Spectral gap of a quantum graph with 14 vertices and 17 wires

The wires are AI, BC, BE, CF, CK, EG, EL, FJ, HJ, IM, JN of length 1; AB, AD, DF, DG, GH, HI of length 3. The Hamiltonian is −d²/dx², with ψ continuous and outgoing slopes that add up to zero at each vertex, so λ₁ = 0. Bound the gap λ₂. Does deleting a wire raise it or lower it?

Bounds are rounded outwards (lower ones down, upper ones up). Percentages and ratios come from the printed bounds.

Cutting CK, EL, IM or JN disconnects the graph, so rearrangement compares it only with an interval of the same length 29 (Nicaise): λ₂ ≥ π²/841 ≥ 0.0117.

From above, take ψ linear on each wire, with A = 7, B = −3, C = −4, D = −1, E = −5, F = −3, G = −5, H = 0, I = 10, J = −2, K = −5, L = −5, M = 11, N = −2.

wire | ℓ | ∫ψ′² | ∫ψ | ∫ψ²
AB | 3 | 100/3 | 6 | 37
AD | 3 | 64/3 | 9 | 43
AI | 1 | 9 | 17/2 | 73
BC | 1 | 1 | −7/2 | 37/3
BE | 1 | 4 | −4 | 49/3
CF | 1 | 1 | −7/2 | 37/3
CK | 1 | 1 | −9/2 | 61/3
DF | 3 | 4/3 | −6 | 13
DG | 3 | 16/3 | −9 | 31
EG | 1 | 0 | −5 | 25
EL | 1 | 0 | −5 | 25
FJ | 1 | 1 | −5/2 | 19/3
GH | 3 | 25/3 | −15/2 | 25
HI | 3 | 100/3 | 15 | 100
HJ | 1 | 4 | −1 | 4/3
IM | 1 | 1 | 21/2 | 331/3
JN | 1 | 0 | −2 | 4
all | 29 | 125 | −9/2 | 1666/3

With its mean removed, λ₂ ≤ 125/(1666/3 − (−9/2)²/29) = 43500/193013 ≤ 0.2254.

On all such functions, ∫ψ′² − 0.21∫ψ² has the diagonal (1.177, 1.983, 2.79, 0.37, 2.79, 1.983, 1.177, 1.177, 1.983, 2.79, 0.93, 0.93, 0.93, 0.93) and the off-diagonals −1.035 for ℓ = 1 and −0.4383 for ℓ = 3. Of its pivots 1.18, 1.82, 2.20, 0.188, 1.97, 0.092, −25.3, 1.18, 1.74, 1.88, 0.422, 0.447, 0.067, 0.247, one is negative, so these functions' gap exceeds 0.21. The rest of a general ψ vanishes at the vertices, adds its energy without a cross term, and costs at least π²/9. By Cauchy–Schwarz, 1/λ₂ ≤ 1/0.21 + 9/π², so λ₂ ≥ 0.1762. Dividing the wires into equal elements, the same two arguments give:

length | nodes | lower | upper | width/upper | time
1 | 26 | 0.2064 | 0.2109 | 2.1% | 2 ms
1/2 | 55 | 0.2070 | 0.2082 | 0.58% | 3 ms
1/4 | 113 | 0.20724 | 0.20752 | 0.13% | 7 ms
1/8 | 229 | 0.207278 | 0.207347 | 0.033% | 30 ms

On a wire of length ℓ, a solution of energy k² is fixed by its end values, which allows an exact count. The number of levels below k² is Σ⌊kℓ/π⌋ plus the number of negative Gaussian pivots of the vertex matrix with diagonal Σ cot kℓ and off-diagonals −1/sin kℓ.

Here every kℓ is below π, so only the pivots count.

k | pivots, A to N | count
0.45529 | 2.46, 3.87, 4.79, 0.140, 3.69, −8.94, 6.39, 2.30, 3.25, 3.70, 0.846, 0.870, 0.021, 0.00054 | 1
0.4553 | 2.46, 3.87, 4.79, 0.139, 3.69, −8.95, 6.39, 2.29, 3.25, 3.70, 0.846, 0.870, 0.021, −0.0024 | 2

The count alone gives 0.2072889 ≤ λ₂ ≤ 0.2072981, and its lower bound is 18 times the first one.

Deleting a wire removes both a connection and some length. The same count is repeated for each wire that lies on a loop.

deleted | trial ψ at its vertices | new λ₂ ≥ | new λ₂ ≤ | change of midpoint
AB | 7, −3 | 0.13897 | 0.13898 | −33%
HI | 0, 10 | 0.13400 | 0.13401 | −35%
AD | 7, −1 | 0.14195 | 0.14196 | −32%
GH | −5, 0 | 0.16281 | 0.16282 | −21%
DG | −1, −5 | 0.17226 | 0.17227 | −17%
AI | 7, 10 | 0.091055 | 0.091056 | −56%
BE | −3, −5 | 0.12517 | 0.12518 | −40%
DF | −1, −3 | 0.17293 | 0.17295 | −17%
HJ | 0, −2 | 0.12158 | 0.12159 | −41%
BC | −3, −4 | 0.13122 | 0.13123 | −37%
CF | −4, −3 | 0.13323 | 0.13324 | −36%
FJ | −3, −2 | 0.11422 | 0.11423 | −45%
EG | −5, −5 | 0.13949 | 0.13950 | −33%

Among these, the largest fall is 56%, for AI.